An infinite planar polyene chain of BBr, with a cell of 5.2 bohr and model ions

The chain runs along x with period a = 5.2 bohr, and each cell holds B at (0, 0.75, 0), (1/2, −0.75, 0) and Br at (0, 4.45, 0), (1/2, −4.45, 0), given as (x/a, y, z) with y and z in bohr. The atoms are clamped model ions, with Z = 3, r_c = 0.9 for B, and Z = 7, r_c = 0.8 for Br. They repel as point charges, and attract an electron by −Z[erf(2r/r_c + 2) + erf(2r/r_c − 2)]/2r. Electrons, N = 20 per cell, move in all of three-dimensional space with kinetic energy p²/2 and repulsion 1/r (atomic units). Bound the ground-state energy per cell, e, in the limit of long periodic supercells.

Bounds are rounded outwards (lower ones down, upper ones up). Gaps and percentages come from the printed numbers.

From below. Replace the repulsion by erf(r/s)/r with s = 1.4, which is smaller and has a positive Fourier transform. Its energy then lies above its tangent at any reference charge (Onsager). Neutralize each ion by Gaussian clouds ∝ exp(−r²/w²), with the charges B 1.6 (w = 1.8) + 1.4 (w = 2.4); Br 7 (w = 1.6). The electrons become independent, and a cloud of charge q adds q erf(r/√(w² + s²))/r to its ion's potential, which makes it short-ranged:

r | 0.4 | 0.8 | 2 | 3 | 4
B | 0.91 | −0.099 | −0.39 | −0.093 | −0.020
Br | 2.3 | −0.83 | −0.64 | −0.11 | −0.014

The constants per cell are −N/(s√π) = −8.060 for the electrons' self-energy, −23.903 for the clouds', and 2.408 from the leftover repulsions Σqq′ erfc(d/√(w² + w′² + s²))/d between sites at distance d. They come from these pairs, at unrounded d:

pair | d | number per cell | energy
B–B | 3.002 | 2 | 1.165
B–Br | 3.700 | 2 | 0.909
B–B | 5.200 | 2 | 0.091
Br–Br | 5.200 | 2 | 0.108
B–Br | 5.814 | 4 | 0.094
others | – | – | 0.041

Neumann walls can only lower the levels, so cut space at a centred tube of cross-section 18 × 11. Outside it the potential exceeds −0.0039, so nothing there lies below the Fermi level, −0.0690. Each screened ion's potential is negative from the walls on, so adding its mirror images lowers the potential inside and makes it periodic. Those bands are certified with 3946 cosine and plane waves, where a Schur complement for the others costs 0.012, and on 22 k-points, where concavity in k costs 0.0075. With both allowances they sum to at least −7.014, and the occupied ones, with all but the farthest waves' part of that complement, are:

band | parity | near k = 0 | sampled range | electrons | energy
1 | even in z | −0.770 | −0.770 to −0.711 | 2 | −1.485
2 | even in z | −0.760 | −0.760 to −0.710 | 2 | −1.472
3 | even in z | −0.540 | −0.540 to −0.409 | 2 | −0.979
4 | even in z | −0.342 | −0.389 to −0.315 | 2 | −0.679
5 | even in z | −0.240 | −0.314 to −0.236 | 2 | −0.531
6 | even in z | −0.077 | −0.309 to −0.077 | 2 | −0.431
7 | odd in z | −0.245 | −0.245 to −0.174 | 2 | −0.426
8 | odd in z | −0.228 | −0.228 to −0.172 | 2 | −0.403
9 | even in z | −0.067 | −0.213 to −0.067 | 1.82 | −0.317
10 | even in z | 0.007 | −0.210 to 0.015 | 1.27 | −0.205
11 | odd in z | −0.095 | −0.095 to 0.040 | 0.91 | −0.077
The energies total −7.005. Concavity, the farthest waves and rounding take off another 0.009.

From above. Take Bloch orbitals that vanish on the walls (3526 waves, periodic parts frozen around each of 8 k-points). Confining the electric field to the tube can only raise its energy (Thomson), which bounds the electrostatics by an Ewald sum over mirror images, whose cores only repel. The freezing damps exchange at separation r by no more than a factor 1 − (r/22)², and what lies beyond is negative and dropped.

trial state | kinetic | ions and Hartree ≤ | exchange ≤ | e ≤ | time
unpolarized | 11.207 | −35.191 | −6.349 | −30.33 | 13 s

The lower bound depends on the clouds as follows, each with its own s. The sums list the three constants in the order above, and gaps are relative to the trial state's exchange energy.

clouds | s | constants + bands | e ≥ | gap to −30.33, over 6.349 | time
points (w = 0) | 2.2 | −5.129 − 29.748 + 0.541 − 6.827 | −41.17 | 171% | 9 s
B 3 (w = 2); Br 7 (w = 1.6) | 1.4 | −8.060 − 23.997 + 2.173 − 6.686 | −36.57 | 98% | 9 s
B 1.6 (w = 1.8) + 1.4 (w = 2.4); Br 7 (w = 1.6) | 1.4 | −8.060 − 23.903 + 2.408 − 7.014 | −36.57 | 98% | 8 s

At fixed clouds, s trades two losses, measured here in the best trial state: the dropped repulsion erfc(r/s)/r, mirror images included, and the energy of the density's fluctuations about its mean.

s | dropped repulsion | fluctuations | constants + bands | e ≥
0.63 | 0.532 | 12.0 | −17.911 − 26.931 + 1.733 − 1.758 | −44.87
0.98 | 1.30 | 6.13 | −11.514 − 25.709 + 1.965 − 3.150 | −38.41
1.4 | 2.67 | 3.31 | −8.060 − 23.903 + 2.408 − 7.014 | −36.57
1.8 | 4.37 | 2.06 | −6.269 − 22.070 + 3.023 − 12.049 | −37.37
2.1 | 5.83 | 1.52 | −5.373 − 20.720 + 3.625 − 16.193 | −38.67

The walls can also be moved in. The spreads are the electrons' uncertified rms y and z.

tube | potential outside ≥ | e ≥ (Neumann) | spread | e ≤ (Dirichlet) | spread
14 × 7 | −0.25 | −37.59 | some at the floor | −29.58 | 3.87, 1.15
16 × 9 | −0.037 | −36.65 | 3.96, 1.26 | −30.22 | 3.90, 1.26
18 × 11 | −0.0039 | −36.57 | 3.93, 1.25 | −30.33 | 3.93, 1.30

So −36.57 ≤ e ≤ −30.33, a gap of 0.312 per electron. Per cell it is 98% of the trial exchange energy and 21% of the upper bound's size. Narrowing the tube to 14 × 7 costs 1.02 below and 0.75 above, and there the proved floor outside, which is not sharp, limits the Fermi level. At s = 1.4 the two losses make up 42.8% and 53.0% of the gap, and the band sum's allowances 0.3%, which leaves 3.9% for the rest.